Exactly solvable pieces for the spin-1 Heisenberg model on a planar tiling (3.5²; 5⁴; 5⁶), J = (1, 1, 1)

Spins 1 sit on an infinite planar tiling with the polygons (3.5²; 5⁴; 5⁶) around its vertices. Its 2D cell has ten sites (A, B1 to B3, C1 to C6), and B1(−1,1) is B1 shifted by (−1,1) cells. Each cell's 18 bonds form three symmetry classes:
class 1, J₁ = 1: A–B1, A–B1(−1,1), A–B2, A–B2(0,1), A–B3, A–B3(−1,0) (making a connected net)
class 2, J₂ = 1: B1–C1, B1–C6, B2–C3(−1,0), B2–C4, B3–C2, B3–C5(0,1) (making three-site paths)
class 3, J₃ = 1: C1–C2, C1–C3, C2–C3, C4–C5, C4–C6, C5–C6 (making triangles)
H = Σ J Sᵢ·Sⱼ counts each bond once, with ħ = 1. Bound the ground-state energy per site, e.

Decimal bounds are rounded outwards (lower ones down, upper ones up). Gaps and percentages come from the printed numbers.

Let cₖ be the mean of ⟨S·S⟩ over class k. The classes have 3/5, 3/5 and 3/5 bonds per site, so e = (3/5)c₁ + (3/5)c₂ + (3/5)c₃. An operator inequality on a small piece, averaged over its symmetry copies, constrains c₁, c₂ and c₃ in any state. Minimizing e under such constraints gives a lower bound. A piece's sites are numbered as listed, and a sum of spins shares its letter with its quantum number.

Single bonds allow −2 ≤ c₁, c₂, c₃ ≤ 1, so e ≥ −18/5, with the optimum c = (−2, −2, −2).

Stars.
(a) On the three-arm star {C1, B1, C2, C3}, K = S₂+S₃+S₄ and T = S₁+K give S₁·K = (1/2)T(T+1) − (1/2)K(K+1) − 1, with minimum −4 at (K, T) = (3, 2) (next −3 at (2, 1), then −2 at (1, 0)). Its bonds 1–2 (class 2) and 1–3, 1–4 (class 3) give c₂ + 2c₃ ≥ −4, which the last optimum's −6 violates.
(b) On the four-arm star {B1, A, C1, C6, A(1,−1)}, K = S₂+S₃+S₄+S₅ and T = S₁+K give S₁·K = (1/2)T(T+1) − (1/2)K(K+1) − 1, with minimum −5 at (K, T) = (4, 3) (next −4 at (3, 2), then −3 at (2, 1)). Its bonds 1–2, 1–5 (class 1) and 1–3, 1–4 (class 2) give 2c₁ + 2c₂ ≥ −5, which the last optimum's −8 violates.
(c) On the six-arm star {A, B1, B2, B3, B2(0,1), B3(−1,0), B1(−1,1)}, K = S₂+…+S₇ and T = S₁+K give S₁·K = (1/2)T(T+1) − (1/2)K(K+1) − 1, with minimum −7 at (K, T) = (6, 5) (next −6 at (5, 4), then −5 at (4, 3)). Its six bonds of class 1 give 6c₁ ≥ −7, which the last optimum's −12 violates.
By (a), (b) and (c), e = (3/10)(c₂ + 2c₃) + (3/20)(2c₁ + 2c₂) + (1/20)(6c₁) ≥ −6/5 − 3/4 − 7/20 = −23/10, now at c = (−7/6, −4/3, −4/3).

Simplices.
(d) On the triangle {C1, C2, C3}, T = S₁+S₂+S₃ gives S₁·S₂ + S₁·S₃ + S₂·S₃ = (1/2)T(T+1) − 3, with minimum −3 at T = 0 (next −2 at 1, then 0 at 2). Its three bonds of class 3 give 3c₃ ≥ −3, which the last optimum's −4 violates.
By (b) and (d), e = (3/10)(2c₁ + 2c₂) + (1/5)(3c₃) ≥ −3/2 − 3/5 = −21/10, now at c = (−7/6, −4/3, −1).

Pieces with weighted inner bonds.
(e) On the tailed triangle {C1, B1, C2, C3}, K = S₃+S₄, L = S₂+K and T = S₁+L give 2S₁·L + S₃·S₄ = T(T+1) − L(L+1) + (1/2)K(K+1) − 4, with minimum −7 at (K, L, T) = (1, 2, 1) and (2, 3, 2) (next −6 at (0, 1, 0)). Its bonds 1–2 (class 2) and 1–3, 1–4, 3–4 (class 3), counted with their weights, give 2c₂ + 5c₃ ≥ −7, which the last optimum's −23/3 violates.
By (b), (c) and (e), e = (9/50)(2c₁ + 2c₂) + (1/25)(6c₁) + (3/25)(2c₂ + 5c₃) ≥ −9/10 − 7/25 − 21/25 = −101/50, now at c = (−7/6, −4/3, −13/15).

Trial states give upper bounds.
Point the spins in a plane, with A at 0°, B1 at 120°, B2 at 240°, B3 at 240°, C1 at 300°, C2 at 60°, C3 at 180°, C4 at 60°, C5 at 180°, C6 at 300°, and turn them by 120° and 240° per cell along the two axes. Then c₁ = cos 120°, c₂ = cos 180° and c₃ = cos 120°, so e ≤ −6/5 = −1.2.
Put B2, B3, C1 and C6 down and A, B1, C2, C3, C4 and C5 up in every cell. Then 4 of 6, 6 of 6 and 4 of 6 bonds are antiparallel, so c = (−1/3, −1, −1/3) and e ≤ −1.
On each antiparallel bond, with i up and j down, now apply exp(−2iθ SˣᵢSʸⱼ), and write s = sin θ, u = cos θ. These gates commute, and a partner of spin S shortens a site's mean spin by u^(2S). Summing 2S over a site's partners gives m = 8 (A, B2, B3), 4 (B1, C2, C3, C4, C5) and 6 (C1, C6). With g = uᵐ⁻¹, a gated bond's ⟨S·S⟩ is multiplied by gᵢgⱼ + s(gᵢ + gⱼ), and any other's by u^(2S) for each partner that its ends don't share:
  c₁ = (1/3)u¹² − (2/3)u¹⁴ − (4/3)su⁷
  c₂ = −(1/3)u⁸ − (2/3)u¹⁰ − su³ − (1/3)su⁵ − (2/3)su⁷
  c₃ = (1/3)u⁴ − (2/3)u⁸ − (2/3)su³ − (2/3)su⁵
At s = 0.21, c ≈ (−0.4710, −1.1887, −0.5080) and e ≤ −1.3006.
Or isolate the bonds {A, B1}, {B2, C4}, {B3, C2}, {C1, C3} and {C5, C6}, repeated in every cell. Rotation-averaged ground states make all other bonds vanish. So e ≤ (−5 × 2)/10 = −1.

Each row keeps the pieces above it, except in the last column. Gaps run from the exact fractions above to the −1.3006 of the gated state, relative to its magnitude.
pieces added | inequalities kept for these pieces (the strongest for each left side) | e ≥ | gap | e ≥ from these and single bonds
single bonds | 6 | −3.6000 | 177% | −3.6000
stars | 8 | −2.3000 | 77% | −2.3000
simplices | 1 | −2.1000 | 61% | −3.0000
pieces with weighted inner bonds | 6 | −2.0200 | 55% | −2.7600
The last column also rests on:
  for simplices, e = (3/5)c₁ + (3/5)c₂ + (1/5)(3c₃) ≥ −6/5 − 6/5 − 3/5 = −3
  for pieces with weighted inner bonds, e = (3/5)c₁ + (9/25)c₂ + (3/25)(2c₂ + 5c₃) ≥ −6/5 − 18/25 − 21/25 = −69/25
Of the inequalities kept in all rows together, ten aren't printed above, as no bound in the table needs them.

So −2.0200 ≤ e ≤ −1.3006. The gated state leaves slack 1.6806 in (b), 4.1740 in (c) and 2.0826 in (e). Multiplied by 9/50, 1/25 and 3/25, that is 42%, 23% and 35% of the gap of 0.7194. With e ≤ −1.3006, the inequalities above force −1.167 ≤ c₁ ≤ 0.433; c₂ ≤ −0.001; −1.000 ≤ c₃ ≤ 0.333.

Varying J₂ alone also uses:
  c₁ + 2c₂ ≥ −4, from equal weights on the three-arm star {B1, A, C1, C6}
The bound is then a broken line:
J₂ | optimal c | e ≥
0 to 2/5 | (−7/6, −1, −1) | −13/10 − (3/5)J₂
2/5 to 7/5 | (−7/6, −4/3, −13/15) | −61/50 − (4/5)J₂
7/5 to 2 | (−1, −3/2, −4/5) | −27/25 − (9/10)J₂